Four protons and five neutrons in the 0g9/2 shell with J = 0 and J = 9 pairing: bounds on the lowest I = 5/2, T = 1/2 level

Four protons and five neutrons occupy one j = 9/2 orbit, a finite basis of 20 states, as in the simplest model of ⁸⁹Ru on a ⁸⁰Zr core. In MeV,
H = −n₀ − 0.5 n₉,
where n_J counts the pairs of angular momentum J = 0, …, 9 (isospin 1 for even J, 0 for odd). Bound E, the lowest of the 80 levels with total spin I = 5/2 and isospin T = 1/2.

Bounds are rounded outwards (lower ones down, upper ones up), and the certificate's collected terms down. Gaps and percentages come from the printed numbers.

⟨H⟩ depends only on the mean n_J ≥ 0, so minimizing it under any conditions that every state obeys bounds E from below. There are 9·8/2 = 36 pairs, so E ≥ 36·(−1) = −36. Written as a sum over pairs, T² fixes Y = n₀ + n₂ + n₄ + n₆ + n₈ at T(T + 1)/2 + 3·9·7/8 = 24. Likewise I² fixes X = 2 n₁ + 6 n₂ + 12 n₃ + 20 n₄ + 30 n₅ + 42 n₆ + 56 n₇ + 72 n₈ + 90 n₉ at I(I + 1) + 9·7·j(j + 1) = 35/4 + 6237/4 = 1568. These sum rules give −23.23, at n₀ = 155/9, n₈ = 61/9 and n₉ = 12.

The square of the rank-k multipole operator (k = 2, …, 9) can't be negative. Recoupled into pairs, it is G_k = 9 + 2 Σ R_k(J) n_J ≥ 0, with R_k(J) = −10(−1)^J{9/2 9/2 J; 9/2 9/2 k} (a 6j symbol). The isovector one (k ≥ 1) is G′_k = 27 + 2 (Σ_(J even) − 3 Σ_(J odd)) R_k(J) n_J ≥ 0. The SO(5) quasi-spin Casimir gives n₀ = [(9 − v)(17 − v)/4 + t(t + 1) − 3/4]/10 at seniority v and reduced isospin t. State counting allows (v, t) = (3, 3/2), (3, 1/2), (5, 5/2), (5, 3/2) and (5, 1/2), with n₀ = 12/5, 21/10, 2, 3/2 and 6/5, and three more, down to 0, so n₀ ≤ 12/5.

Of these 18 inequalities the minimum violates ten. Each step imposes the violated one that raises the bound most. Only the closest runners-up are named, and bounds come from the unrounded minima.
1. Imposing n₀ ≤ 12/5 gives E ≥ −8.40, at n₀ = 12/5, n₄ ≈ 19.055, n₆ = 28/11 and n₉ = 12. In its place, G₉ (which was −25) would give −12.49, G₅ (which was −28) would give −12.87 and G₇ (which was −26) would give −14.84.
2. G′₁ = 27 − (198 n₀ − 570 n₁ + 174 n₂ − 450 n₃ + 118 n₄ − 234 n₅ + 30 n₆ + 78 n₇ − 90 n₈ + 486 n₉)/99 is −60.2 there. Imposing G′₁ ≥ 0 gives E ≥ −6.29, at n₀ = 12/5, n₁ ≈ 4.23, n₂ ≈ 10.53, n₈ ≈ 11.07 and n₉ ≈ 7.77. In its place, G₉ (which was −0.65) would give −8.28, G₇ (which was −7.1) would give no gain and G₈ (which was −3.2) would give no gain.
3. G′₂ = 27 + (66 n₀ − 174 n₁ + 43 n₂ − 69 n₃ + n₄ + 57 n₅ − 32 n₆ + 96 n₇ − 12 n₈ − 108 n₉)/33 is −6.2 there. Imposing G′₂ ≥ 0 gives E ≥ −6.17, at n₀ = 12/5, n₁ ≈ 2.36, n₂ ≈ 10.53, n₃ ≈ 2.11, n₈ ≈ 11.07 and n₉ ≈ 7.53. In its place, G₃ (which was −16) would give no gain.
4. G₃ = 9 − (6006 n₀ + 4550 n₁ + 2093 n₂ − 555 n₃ − 2429 n₄ − 2709 n₅ − 1120 n₆ + 1568 n₇ + 2940 n₈ − 1764 n₉)/3003 is −12.7 there. Imposing G₃ ≥ 0 gives E ≥ −6.06, at n₀ = 12/5, n₁ ≈ 0.6193, n₂ ≈ 5.559, n₃ ≈ 4.076, n₄ ≈ 6.305, n₈ ≈ 9.736 and n₉ ≈ 7.305. In its place, G₉ (which was −2.2) would give −6.06.
5. G₉ = 9 − (92378 n₀ − 75582 n₁ + 50388 n₂ − 27132 n₃ + 11628 n₄ − 3876 n₅ + 969 n₆ − 171 n₇ + 19 n₈ − n₉)/46189 is −0.048 there. Imposing G₉ ≥ 0 gives E ≥ −6.06, at n₀ = 12/5, n₁ ≈ 0.666, n₂ ≈ 5.53, n₃ ≈ 3.99, n₄ ≈ 6.34, n₅ ≈ 0.0448, n₈ ≈ 9.73 and n₉ ≈ 7.30. In its place, G₄ (which was −0.34) would give −6.06.
6. G₄ = 9 + (2574 n₀ + 1534 n₁ + 39 n₂ − 1041 n₃ − 1051 n₄ − 51 n₅ + 984 n₆ + 664 n₇ − 1116 n₈ + 324 n₉)/1287 is −0.24 there. Imposing G₄ ≥ 0 gives E ≥ −6.05, at n₀ = 12/5, n₁ ≈ 0.6759, n₂ ≈ 5.553, n₃ ≈ 3.957, n₄ ≈ 6.244, n₅ ≈ 0.07168, n₆ ≈ 0.1178, n₈ ≈ 9.684 and n₉ ≈ 7.295.
Now all 18 hold. For a certificate, subtract the conditions with rounded multipliers, collect terms, and give all 36 pairs the lowest coefficient:
H ≥ H − (12/5 − n₀) − 0.04013 G′₁ − 0.0274 G′₂ − 0.01096 G₃ − 0.0242 G₉ − 0.01018 G₄ − 0.1948 (Y − 24) + 0.001144 (X − 1568)
≥ −1.7500 − 0.1194 n₀ − 0.1195 n₁ − 0.1194 n₂ − 0.1194 n₃ − 0.1194 n₄ − 0.1194 n₅ − 0.1194 n₆ + 0.0163 n₇ − 0.1194 n₈ − 0.1194 n₉
≥ −1.7500 − 36·0.1195 ≥ −6.06. The unrounded certificate, which isn't printed, proves the stronger −6.05.
Leaving out one group at a time, the linear program falls to −7.62 without the G′_k, to −7.32 without seniority, to −6.11 without the odd-rank G_k and to −6.06 without the even-rank G_k.

Trial states in this sector bound E from above. One of greatest G₂, with n_J ≈ 1.44, 1.30, 4.87, 1.77, 5.66, 1.59, 3.88, 1.67, 8.15, 5.67, gives E ≤ −4.27. The best I = 5/2, T = 1/2 vector in 2,886 determinants (0.6 s), with n_J ≈ 2.25, 0.97, 3.29, 1.65, 6.04, 1.97, 4.54, 2.31, 7.88, 5.10, gives E ≤ −4.79. The best vector's excess of 1.27 MeV over −6.06 comes from the certificate's terms (multiplier times value in the unrounded state), led by 0.0274·13.6 for G′₂ (29%), 0.1358·2.31 for n₇ (25%), 0.04013·6.16 for G′₁ (19%), 1·0.155 for (12/5 − n₀) (12%) and 0.01018·7.52 for G₄ (6%). The other 9% is rounding and smaller terms.

For O of the form a†a†a† (T1) or a†a†a (T2), the three-body terms of O†O + OO† ≥ 0 cancel, which leaves 49 matrix conditions on the n_J, of size ≤ 10. Step 6 violates 31, above all T2 at rank 3/2 and isospin 1/2. That one implies 20 n₀ + 18 n₁ − 4 n₂ − 5 n₃ + 5 n₄ + 30 n₅ + 81 n₆ + 18 n₇ − 59 n₈ + 32 n₉ ≥ 0, where step 6 has −277, and this cut alone gives −6.00. With all 49, a minimum (uncertified) has n_J ≈ 2.40, 1.28, 3.94, 1.93, 6.25, 1.33, 2.91, 1.53, 8.50, 5.93.
conditions | E ≥ | gap | time
sum rules | −23.23 | 846% | <1 ms
linear program | −6.05 | 58% | 3 ms
+ T1 | −5.68 | 41% | 30 ms
+ T2 | −5.37 | 27% | 90 ms
Gaps to the upper bound are shares of the 2.18 MeV of binding below −2.61, the mean energy of all T = 1/2 states. So −5.37 ≤ E ≤ −4.79 MeV, with the lower bound from the T2 row, whose own certificate isn't printed.

For 9 nucleons and I = 5/2, each isospin has its own value of Y, and so its own two lower bounds and upper bound:
T | levels | linear program | + T1, T2 | E ≤
1/2 | 80 | −6.05 | −5.37 | −4.79
3/2 | 66 | −5.44 | −4.78 | −4.15
5/2 | 22 | −4.41 | −3.72 | −3.16
7/2 | 3 | −2.76 | −2.19 | −1.65
This proves that T = 1/2 lies lowest, by at least 0.01 MeV.